A wire network of eight cells at flux 1/3 per square

· 1 1 · · ·
1 1 2 3 4 ·
5 6 2 2 4 7
· 8 2 · · ·

Equal digits mark the unit squares of one cell, and thin wires follow the cells' outlines. With f = 1/3 flux quanta per square, bound the lowest eigenvalue λ of (−i d/ds − a)², where a is the vector potential along a wire and junctions are Kirchhoff. In a superconductor, λ sets the Little–Parks shift of Tc.

Bounds are rounded outwards (lower ones down, upper ones up). Percentages come from the printed bounds.

From the picture's lower left corner, the junctions are at A(3, 3), B(4, 3), C(0, 2), D(1, 2), E(2, 2), F(4, 2), G(5, 2), H(1, 1), I(2, 1), J(4, 1), K(5, 1), L(2, 0). A ring of length P whose flux is δ from an integer costs at least (2πδ/P)². Share out each wire's kinetic energy among rings:

cells enclosed | wires | P | flux | level | share | share×level ≥
1 | AC AE CD DE | 10 | 4/3 | π²/225 | 1/2 | 0.0219
2 | AE AF EI FJ IL JL | 10 | 4/3 | π²/225 | 1/2 | 0.0219
3 | AB AF BF | 4 | 1/3 | π²/36 | 1/4 | 0.0685
4 | BF BG FJ GK JK | 6 | 2/3 | π²/81 | 1/4 | 0.0304
7 | GK GK′ | 4 | 1/3 | π²/36 | 1/4 | 0.0685
5, 6 | CD CH DE EI HI | 6 | 2/3 | π²/81 | 1/4 | 0.0304
6, 8 | DE DH EI HL IL | 6 | 2/3 | π²/81 | 1/4 | 0.0304
1, 2, 5, 6, 8 | AC AF CH FJ HL JL | 16 | 11/3 | π²/576 | 1/4 | 0.0042
1, 2, 3, 4, 6, 8 | AB AC BG CD DH GK HL JK JL | 18 | 13/3 | π²/729 | 1/4 | 0.0033

No wire's shares may exceed 1 in all, and each wire collects share×level from every ring through it. The phase θ is for later.

wire | cells beside it | ℓ | θ = 2πf∫x dy | share used | cost per probability
AB | 3 | 1 | 0 | 1/2 | 0.0685 + 0.0033 = 0.0718
AC | 1 | 6 | 4π/3 | 1 | 0.0219 + 0.0042 + 0.0033 = 0.0294
AE | 1, 2 | 2 | −4π/3 | 1 | 0.0219 + 0.0219 = 0.0438
AF | 2, 3 | 2 | −2π | 1 | 0.0219 + 0.0685 + 0.0042 = 0.0946
BF | 3, 4 | 1 | −8π/3 | 1/2 | 0.0685 + 0.0304 = 0.0989
BG | 4 | 2 | −10π/3 | 1/2 | 0.0304 + 0.0033 = 0.0337
CD | 1, 5 | 1 | 0 | 1 | 0.0219 + 0.0304 + 0.0033 = 0.0556
CH | 5 | 2 | 0 | 1/2 | 0.0304 + 0.0042 = 0.0346
DE | 1, 6 | 1 | 0 | 1 | 0.0219 + 0.0304 + 0.0304 = 0.0827
DH | 5, 6 | 1 | −2π/3 | 1/2 | 0.0304 + 0.0033 = 0.0337
EI | 2, 6 | 1 | −4π/3 | 1 | 0.0219 + 0.0304 + 0.0304 = 0.0827
FJ | 2, 4 | 1 | −8π/3 | 1 | 0.0219 + 0.0304 + 0.0042 = 0.0565
GK | 4, 7 | 1 | −10π/3 | 3/4 | 0.0304 + 0.0685 + 0.0033 = 0.1022
GK′ | 7 | 3 | −4π | 1/4 | 0.0685
HI | 6, 8 | 1 | 0 | 1/4 | 0.0304
HL | 8 | 2 | −2π/3 | 3/4 | 0.0304 + 0.0042 + 0.0033 = 0.0379
IL | 2, 8 | 1 | −4π/3 | 3/4 | 0.0219 + 0.0304 = 0.0523
JK | 4 | 1 | 0 | 1/2 | 0.0304 + 0.0033 = 0.0337
JL | 2 | 3 | −2π | 1 | 0.0219 + 0.0042 + 0.0033 = 0.0294

The cheapest wire bounds the whole, so λ ≥ 0.0294, set by AC and JL. From above, London's trial state has constant modulus. If its phase winds (1, 1, 0, 1, 0, 1, 0, 0) times around the cells, its loop currents 2πj obey Kirchhoff's equations, with lengths as resistances and winding − flux as the source:

10j₁ − 2j₂ − j₅ − j₆ = 1 − 4/3
−2j₁ + 10j₂ − 2j₃ − j₄ − j₆ − j₈ = 1 − 4/3
−2j₂ + 4j₃ − j₄ = −1/3
−j₂ − j₃ + 6j₄ − j₇ = 1 − 2/3
−j₁ + 4j₅ − j₆ = −1/3
−j₁ − j₂ − j₅ + 4j₆ − j₈ = 1 − 1/3
−j₄ + 4j₇ = −1/3
−j₂ − j₆ + 4j₈ = −1/3

Thus j ≈ (−0.0409, −0.0582, −0.1088, 0.0144, −0.0667, 0.1075, −0.0797, −0.0710), and Σj×(right side) ≈ 0.2182. Times 4π², over the total length 33, this gives λ ≤ 0.2611. The windings (2, 2, 0, 1, 0, 0, 0, 0) give the next-lowest value, 0.2706.

Solving on each wire gives an exact count. The levels below k² number Σ⌊kℓ/π⌋ plus the negative pivots of the Hermitian matrix with diagonal Σ cot kℓ and off-diagonals −Σexp(iθ)/sin kℓ.

Here every kℓ is below π, so only the pivots count.

k | pivots, A to L | count
0.3771 | 3.83, 4.19, 2.12, 4.09, 3.66, 3.53, 3.07, 4.28, 4.29, 2.93, 0.064, 0.043 | 0
0.3772 | 3.82, 4.18, 2.11, 4.09, 3.65, 3.53, 3.06, 4.28, 4.29, 2.92, 0.039, −1.25 | 1

The count gives 0.142204 ≤ λ ≤ 0.142280. The rings reach 21% of that upper bound, and London's exceeds it by 84%.

The three methods at this and other fields:

flux f | rings' bound, best shares | λ | London's bound | windings
1/12 | 0.0299 | 0.0599 to 0.0600 | 0.0697 | (0, 1, 0, 0, 0, 0, 0, 0)
1/6 | 0.0384 | 0.0860 to 0.0861 | 0.0982 | (1, 1, 0, 0, 0, 0, 0, 0)
1/4 | 0.0521 | 0.116 to 0.117 | 0.171 | (1, 1, 0, 1, 0, 0, 0, 0)
1/3 | 0.0297 | 0.142204 to 0.142280 | 0.262 | (1, 1, 0, 1, 0, 1, 0, 0)
5/12 | 0.0424 | 0.151 to 0.152 | 0.283 | (2, 2, 0, 1, 0, 1, 0, 0)
1/2 | 0.0553 | 0.143 to 0.144 | 0.328 | (2, 2, 0, 1, 1, 0, 1, 1)